Exact dimer ground states of a spin-(1, 1, ½) chain with one dimer and a lone spin per cell

Each cell n ∈ ℤ has spins aₙ, bₙ and cₙ of lengths 1, 1 and ½ (ħ = 1), in that order. With Tₙ = aₙ + bₙ,

H = D + λV, D = Σₙ 0.5 Tₙ², V = Σₙ [bₙ·Tₙ₊₁ + cₙ·Tₙ₊₁ + cₙ·Tₙ + bₙ₊₁·Tₙ].

Singlets on these dimers have energy 0. Bracket the range −λ₋ ≤ λ ≤ λ₊ in which no state is lower.

Bounds are rounded outwards (lower ones down, upper ones up), but values after ≈ are rounded to the nearest. Percentages come from the printed bounds.

If C is a spin, or a sum of spins, outside a dimer of total spin T, and has length at most ℓ, then −r T²/2 ≤ C·T ≤ ℓ T²/2, with r = 1 for ℓ = ½ and ℓ + 1 otherwise, the triplet being the worst case. H ≥ 0 as long as each dimer's term in D pays for its terms in λV.

For λ > 0, the terms of V, grouped by dimer, obey (bₙ₋₁ + cₙ₋₁ + cₙ + bₙ₊₁)·Tₙ ≥ −4 Tₙ²/2, so λ₊ ≥ 1/4.

Any state with ⟨λV⟩ < 0 wins once |λ| > ⟨D⟩/|⟨V⟩|. Trial states that gained little or nothing are left out. As a product state that repeats every two cells, couple b₁ + c₁ (spin 3/2) with a₁ to total spin ½, pointing up, so that ⟨a₁·b₁⟩ = −5/3, ⟨a₁·c₁⟩ = −5/6, ⟨bᶻ₁⟩ = 5/9, ⟨cᶻ₁⟩ = 5/18 and ⟨aᶻ₁⟩ = −1/3; likewise b₂ + c₂ with a₂, pointing down. Per cell this has ⟨D⟩ = 1/3 and ⟨V⟩ = −52/81, so λ₊ ≤ 27/52 ≈ 0.5192. The best state of a finite run, with singlets and unpolarized lone spins elsewhere, gives λ₊ ≤ 1/2 on c₁…c₂ (total spin 0), 0.4544 on a₁…b₂ (½), 0.3685 on a₁…c₂ (0), 0.3490 on c₁…c₃ (½), 0.3234 on a₁…b₃ (0) and 0.3182 on a₁…c₃ (½). Matrix-product states of bond dimension χ give λ₊ ≤ 0.4589/1.5096 ≤ 0.304 (χ = 8), 0.28536/0.96746 ≤ 0.295 (χ = 16) and 0.28698/0.97755 ≤ 0.2936 (χ = 32). Sharing each term among its copies in a cluster, equally or optimally, gives these lower bounds on λ₊:

best cluster tried of each length | equal shares | optimized | short of 0.2936 by | time
a₁…b₂ | 0.227 | 0.227 | 23% | 0.02 s
a₁…c₂ | 0.217 | 0.227 | 23% | 0.04 s
b₁…b₃ | 0.205 | 0.253 | 14% | 0.1 s
a₁…b₃ | 0.215 | 0.267 | 9.1% | 0.6 s
a₁…c₃ | 0.228 | 0.268 | 8.7% | 3 s

So 0.268 ≤ λ₊ ≤ 0.2936. The lower bound comes from the row a₁…c₃, and the upper from the state with χ = 32, by separate certificates that are not printed.

For λ < 0, the terms of −V, grouped by dimer, obey −(bₙ₋₁ + cₙ₋₁ + cₙ + bₙ₊₁)·Tₙ ≥ −3 Tₙ²/2, so λ₋ ≥ 1/3. H is also the sum of the translates of

0.25 T₁² + 0.25 T₂² + λ[b₁·T₂ + c₁·T₂ + c₁·T₁ + b₂·T₁],

which on a₁…b₂ first turns negative at |λ| = 0.3683 for total spin 3/2, 0.4031 for 5/2, 0.4644 for 7/2 and 0.5000 for 9/2 (and no sooner for any other), so λ₋ ≥ 0.368.

As a product state that repeats every cell, point a₁, b₁, c₁ up. Per cell this has ⟨D⟩ = 3 and ⟨V⟩ = 6, so λ₋ ≤ 1/2. Finite runs give λ₋ ≤ 0.4826 on a₁…c₃ (total spin 5/2). Matrix-product states give λ₋ ≤ 2.1398/4.5708 ≤ 0.4682 (χ = 4), 1.0892/2.6324 ≤ 0.4138 (χ = 8) and 0.7101/1.7723 ≤ 0.4007 (χ = 16). Clusters give these lower bounds on λ₋:

best cluster tried of each length | equal shares | optimized | short of 0.4007 by | time
a₁…b₂ | 0.368 | 0.368 | 8.2% | 0.02 s
a₁…c₂ | 0.351 | 0.368 | 8.2% | 0.03 s
b₁…b₃ | 0.292 | 0.369 | 7.9% | 0.1 s
a₁…b₃ | 0.337 | 0.389 | 2.9% | 0.9 s
a₁…c₃ | 0.345 | 0.389 | 2.9% | 3 s

So 0.389 ≤ λ₋ ≤ 0.4007. The lower bound comes from the row a₁…b₃, and the upper from the state with χ = 16, by separate certificates that are not printed.